Sharing out the kinetic energy in H₆⁵⁺ as a piece of the simple cubic lattice

Nuclei 1–6, each of charge 1, are fixed at (0,1,0), (1,0,0), (1,1,0), (1,1,1), (1,2,1) and (2,1,1), in units of 2.5. An electron in ℝ³, at distances r₁, …, r₆ from them, has H = −½Δ − 1/r₁ − … − 1/r₆ in atomic units. How well do fragments of fewer than 6 nuclei bound its ground energy E from below?

Bounds are rounded outwards (lower ones down, upper ones up). Gaps, and the percentages of them closed, come from the printed bounds.

The point group C₂h makes the sites within {1,2,5,6} and {3,4} equivalent. The distances are
site | to 1 | to 2 | to 3 | to 4 | to 5 | to 6
1 | 0 | 3.54 | 2.5 | 3.54 | 4.33 | 5.59
3 | 2.5 | 2.5 | 0 | 2.5 | 3.54 | 3.54

If H is an average of Hamiltonians with charges on fewer sites, E is at least the average of their ground energies, since H's ground state is a trial state for each of these fragments. If each fragment's weight is shared among its images under C₂h, it's enough to match the total charges 4 on {1,2,5,6} and 2 on {3,4}. Single atoms do best with charge 6 each and the weights 2/3 and 1/3, which gives E ≥ −18. For more sites, a search with linear programs picks weights, and charges in steps of 0.5. Beyond pairs it skips some sets of sites, favouring the most spread out. Pairs are certified in spheroidal coordinates, larger fragments by Birman–Schwinger.

With nearest-neighbour pairs:
−½Δ − 4/r₁ − 2/r₃ (sites 2.5 apart) ≥ −8.801, weight 1
Its images average to H, so E ≥ −8.801.

With all pairs:
−½Δ − 3/r₁ − 3/r₄ (sites 3.54 apart) ≥ −5.352, weight 2/3
−½Δ − 3/r₁ − 3/r₆ (sites 5.59 apart) ≥ −5.037, weight 1/3
The charges add up: (2/3)(3) + (1/3)(6) = 4 on {1,2,5,6}; (2/3)(3) = 2 on {3,4}. So E ≥ −(2/3)(5.352) − (1/3)(5.037) ≥ −5.247.

With triples:
−½Δ − 2/r₁ − 2/r₂ − 2/r₄ (sites 3.54, 3.54, 3.54 apart) ≥ −3.198, weight 1
Its images average to H, so E ≥ −3.198.

With quadruples:
−½Δ − 1.5/r₁ − 1.5/r₂ − 1.5/r₅ − 1.5/r₆ (sites 3.54, 4.33, 5.59, 5.59, 4.33, 3.54 apart) ≥ −2.251, weight 1/3
−½Δ − 1.5/r₁ − 1.5/r₃ − 1.5/r₄ − 1.5/r₆ (sites 2.5, 3.54, 5.59, 2.5, 3.54, 2.5 apart) ≥ −2.918, weight 2/3
The charges add up: (1/3)(6) + (2/3)(3) = 4 on {1,2,5,6}; (2/3)(3) = 2 on {3,4}. So E ≥ −(1/3)(2.251) − (2/3)(2.918) ≥ −2.696.

All 6 nuclei together, with 13 Sturmian shells each, give −2.4187 ≤ E ≤ −2.4133 in 2.9 s. Gaps are measured from −2.4133.
fragments | site sets tried | lower | gap/(−E) | previous gap closed | added time
atoms | 2 | −18 | 646% | – | –
nearest-neighbour pairs | 2 | −8.801 | 265% | 59% | 0.1 s
all pairs | 6 | −5.247 | 117% | 56% | 0.2 s
triples | 5 | −3.198 | 33% | 72% | 4.1 s
quadruples | 6 | −2.696 | 12% | 64% | 10 s

By weight, the chosen pairs are 4.22 apart, against 3.57 over all 15 pairs. Searching again without one pair and its equivalents takes −5.247 to −5.300 for {1,6} and −5.270 for {1,4}. The pair bound lets each fragment choose its own state, with these uncertified moments:
state | ⟨−½Δ⟩ | ⟨1/r⟩ at 1,2,5,6 | ⟨1/r⟩ at 3,4
{1,4}, charges 3, 3 | 4.48 | 1.64 | 1.64
{1,6}, charges 3, 3 | 4.50 | 1.59 | –
all 6 | 0.51 | 0.367 | 0.729
On average they pay 4.49 of kinetic energy for 9.74 of attraction, where the real state pays 0.51 for 2.9.

The nuclei repel by at least 4.516, so the −3.198 from triples, unlike the atoms' bound, puts this geometry above −0.5, the energy of hydrogen and 5 distant bare nuclei.